Seven spin-½ electrons on Haldane's sphere at 2l = 19 with softened Coulomb repulsion, total spin 3/2

N = 7 spin-½ electrons share the 20 orbitals of one Landau level on a sphere, a finite shell with l = 19/2. That is one flux quantum above the value 2l = 3 N − 3 of Laughlin's ν = 1/3 state. With n_m the number of pairs of angular momentum 2l − m (spin triplets for odd m, singlets otherwise), and Haldane's pseudopotentials V_m as coefficients,
H = 0.2893 n₀ + 0.2586 n₁ + 0.2362 n₂ + 0.2192 n₃ + 0.2059 n₄ + 0.1953 n₅ + 0.1867 n₆ + 0.1795 n₇ + 0.1736 n₈ + 0.1687 n₉ + 0.1645 n₁₀ + 0.161 n₁₁ + 0.158 n₁₂ + 0.1556 n₁₃ + 0.1536 n₁₄ + 0.1519 n₁₅ + 0.1507 n₁₆ + 0.1498 n₁₇ + 0.1491 n₁₈ + 0.1488 n₁₉.
These are the rounded values for 1/√(r² + 9) (in units of e²/εℓ) in the n = 0 Landau level, with r the chord in magnetic lengths ℓ and radius √(19/2). There is no neutralizing background. Bound the lowest energy E with total spin S = 3/2.

Bounds are rounded outwards (lower ones down, upper ones up), and the certificate's constant down. Gaps come from the printed numbers, and the shares of the excess are rounded to sum to 100%.

The 20 numbers n_m ≥ 0 sum to 21, of which S(S + 1)/2 + 3N(N − 2)/8 = 15 are triplets. Spread evenly over the pair states they give 4.2094, the mean energy of all 2,170,560 states with S = S_z = 3/2. The best S = 3/2 vector in 82,308 occupation states (14 s) gives E ≤ 3.9267. Gaps to the upper bound are given as shares of the 0.2827 gained below that mean.

Minimizing ⟨H⟩ over mean n_m, under conditions that every state obeys, bounds E from below. The rank-k density multipole has the square G_k = 7 + 2 Σ R_k(m) n_m ≥ 0, where the 6j symbol in R_k(m) = 20(−1)^m{19/2 19/2 19−m; 19/2 19/2 k} makes it a polynomial in x = (19 − m)(20 − m)/199.5 − 1: R₁ = x, R₂ = (399 x² + 2 x − 133)/264. The spin density gives G′_k = 21 + 2 (Σ_triplet − 3 Σ_singlet) R_k n_m ≥ 0.
With G₁ alone, the minimum 3.8300 has n₅ = 79/72, n₆ = 6 and n₇ ≈ 13.90, where R₁ ≈ 0.053, −0.088, −0.218 and G₁ = 0.
With G₁ and G₂ alone, the minimum 3.9043 has n₄ ≈ 1.79, n₅ ≈ 14.53, n₁₈ ≈ 4.21 and n₁₉ ≈ 0.466, where R₂ ≈ −0.440, −0.499, 0.970, 1.000 and G₁ = G₂ = 0.
With G₁, …, G₃ alone, the minimum 3.9131 has n₃ ≈ 0.687, n₄ = 6, n₅ ≈ 7.65, n₁₃ ≈ 5.62 and n₁₅ ≈ 1.03, where R₃ ≈ −0.439, −0.300, −0.093, −0.036, −0.465 and G₁ = G₂ = G₃ = 0.
With G₁, …, G₆ alone, the minimum 3.9132 has n₃ ≈ 0.757, n₄ = 6, n₅ ≈ 7.47, n₁₁ ≈ 1.17, n₁₃ ≈ 3.64 and n₁₅ ≈ 1.96, where R₆ ≈ 0.331, 0.015, −0.277, 0.112, −0.371, −0.280 and G₁ = G₂ = G₃ = G₆ = 0.
Each row gives the bound, and the multipole that its minimum violates most (relative to its constant term), both from unrounded n_m.
conditions | E ≥ | gap | worst multipole | time
G_k, k ≤ 1 | 3.8300 | 34% | G₂ = −12 | <1 ms
G_k, k ≤ 2 | 3.9043 | 7.9% | G₇ = −7.6 | 1 ms
G_k, k ≤ 3 | 3.9131 | 4.8% | G₆ = −1.4 | 2 ms
G_k, k ≤ 4 | 3.9131 | 4.8% | G₆ = −1.4 | 2 ms
G_k, k ≤ 5 | 3.9131 | 4.8% | G₆ = −1.4 | 3 ms
G_k, k ≤ 6 | 3.9132 | 4.8% | all ≥ 0 | 4 ms
all G_k, G′_k | 3.9132 | 4.8% | all ≥ 0 | 30 ms
Onsager's choice, subtracting the potential's own multipole expansion, gives 3.8975 (gap 10%).

A rounded certificate for the full linear program subtracts
0.0343 G₁ + 0.0096 G₂ + 0.0018 G₃ + 0.0001 (triplets − 15)
from H, leaving the constant −0.318400 and pair energies ≥ 0.201489. So E ≥ 21·0.201489 − 0.318400 ≥ 3.9128. The best trial state's excess of 0.0139 over that sits, by unrounded values, in G₃ (39%), G₂ (38%) and G₁ (9%), with the other 14% in smaller terms. The unrounded certificate, which isn't printed, proves the stronger 3.9132.

For cubic O, O†O + OO† has no three-body part, so it constrains the n_m too. Its positivity for O = a†a†a† (T1: 52 blocks up to 7×7, 0.2 s) leaves the bound as it is. Adding O = a†a†a (T2: 57 blocks up to 20×20, 0.3 s) gives 3.9192 (gap 2.7%). In all, 3.9192 ≤ E ≤ 3.9267, with the lower bound from the run with T2, whose own certificate isn't printed.

The mean n_m for m ≤ 9 at each optimum, and the structure factor from all the unrounded n_m (uncertified):
m | x | spread evenly | linear program | + T1, T2 | best trial
0 | 0.90 | 1.11 | 0 | 0.00 | 5×10⁻⁵
1 | 0.71 | 2.92 | 0 | 0.00 | 0.04
2 | 0.53 | 1.00 | 0 | 0.00 | 0.08
3 | 0.36 | 2.61 | 0.76 | 4.04 | 5.19
4 | 0.20 | 0.89 | 6.00 | 2.37 | 1.50
5 | 0.05 | 2.29 | 7.47 | 4.26 | 3.33
6 | −0.09 | 0.77 | 0 | 1.17 | 1.04
7 | −0.22 | 1.97 | 0 | 2.15 | 1.84
8 | −0.34 | 0.66 | 0 | 0.65 | 0.72
9 | −0.45 | 1.66 | 0 | 0.74 | 1.34
G_k/7 for k = 1, …, 12, linear program: 0, 0, 0, 1.79, 2.53, 0, 0.30, 0.83, 1.54, 1.71, 0.92, 0.70.
+ T1, T2: 0.00, 0.03, 0.22, 1.76, 1.46, 0.97, 0.82, 0.82, 0.85, 0.82, 0.80, 0.82.
Best trial: 0.01, 0.08, 0.42, 1.30, 1.55, 1.19, 0.91, 0.75, 0.68, 0.66, 0.69, 0.74.

The same conditions, spin by spin:
S | E ≥ | E ≤
1/2 | 3.9192 | 3.9258
3/2 | 3.9192 | 3.9267
5/2 | 3.9193 | 3.9284
7/2 | 3.9200 | 3.9321
No spin is excluded for the ground state. A Zeeman term −B S_z forces S = 7/2 when B > 0.0128.